The saturation field of a spin-(½, 1, ½) Heisenberg strip with three sites and three squares per cell

Each cell n ∈ ℤ has spins aₙ, bₙ and cₙ of lengths ½, 1 and ½ (ħ = 1), and

H = H₀ − h Sᶻ_total, with H₀ = Σₙ [2 aₙ·bₙ − aₙ·cₙ − cₙ·aₙ₊₁ − aₙ·bₙ₊₁ − bₙ·aₙ₊₁].

Bracket h_sat, the least h at which the polarized state is a ground state.

Bounds are rounded outwards (lower ones down, upper ones up), but values after ≈ are rounded to the nearest.

The polarized state has ⟨H₀⟩ = 2 × 1/2 − 2 × 1/4 − 2 × 1/2 = −0.5 per cell. A magnon (one spin lowered by a step) of momentum k costs an eigenvalue of h + T, where the Hermitian matrix T has

T_aa = 1, T_bb = 0, T_cc = 1, T_ab = √2 (1 − cos k), T_ac = −0.5 (1 + e^(−ik)), T_bc = 0.

With u = cos k, det(h + T) = h³ + 2h² − 2u²h + 3.5uh − 1.5h − 2u² + 4u − 2. This is h²(h + 2) at k = 0 and (h + 1)(h² + h − 8) at k = π. Over all k, the largest root in h occurs at k = π. Below it a magnon lowers the energy, so h_sat ≥ h₁ = (−1 + √33)/2 ≈ 2.37228.

For each spin let ν = s − Sᶻ and β = S⁺/√(2s). Then, summing the quadratic form over sites, H = const + β†(h + T)β + V, with

V = Σₙ [2 ν(aₙ)ν(bₙ) − ν(aₙ)ν(cₙ) − ν(cₙ)ν(aₙ₊₁) − ν(aₙ)ν(bₙ₊₁) − ν(bₙ)ν(aₙ₊₁) + h ν(bₙ)(ν(bₙ) − 1)/2].

Magnons attract through ν(aₙ)ν(cₙ), ν(cₙ)ν(aₙ₊₁), ν(aₙ)ν(bₙ₊₁) and ν(bₙ)ν(aₙ₊₁), so h₁ might not suffice.

From above, H is the sum of the translates of

K = a₁·b₁ + a₂·b₂ − a₁·c₁ − c₁·a₂ − a₁·b₂ − b₁·a₂ − h[(1/2) (aᶻ₁ + aᶻ₂ + bᶻ₁ + bᶻ₂) + cᶻ₁],

whose polarized state lies below all its states with 1, 2, 3 and 4 magnons beyond h ≈ 2.372281, 2.056, 1.596 and 0.998 respectively (no larger number needs more than the highest of these), so h_sat ≤ 2.37229.

So 2.37228 ≤ h_sat ≤ 2.37229, which is within 0.00001 of h₁.

With coupling g on aₙ·cₙ + cₙ·aₙ₊₁ + aₙ·bₙ₊₁ + bₙ·aₙ₊₁, the cluster c₁…c₃ confirms each h₁ as h_sat to 0.00001:

g | h₁ | reached at
−0.25 | (4 + √51)/4 ≈ 2.7854 | k = π
−0.5 | (1 + 3√2)/2 ≈ 2.6213 | k = π
−1.5 | (−3 + 3√6)/2 ≈ 2.1742 | k = π
−2 | 2 | k = π
−3 | (−9 + 3√17)/2 ≈ 1.6847 | k = π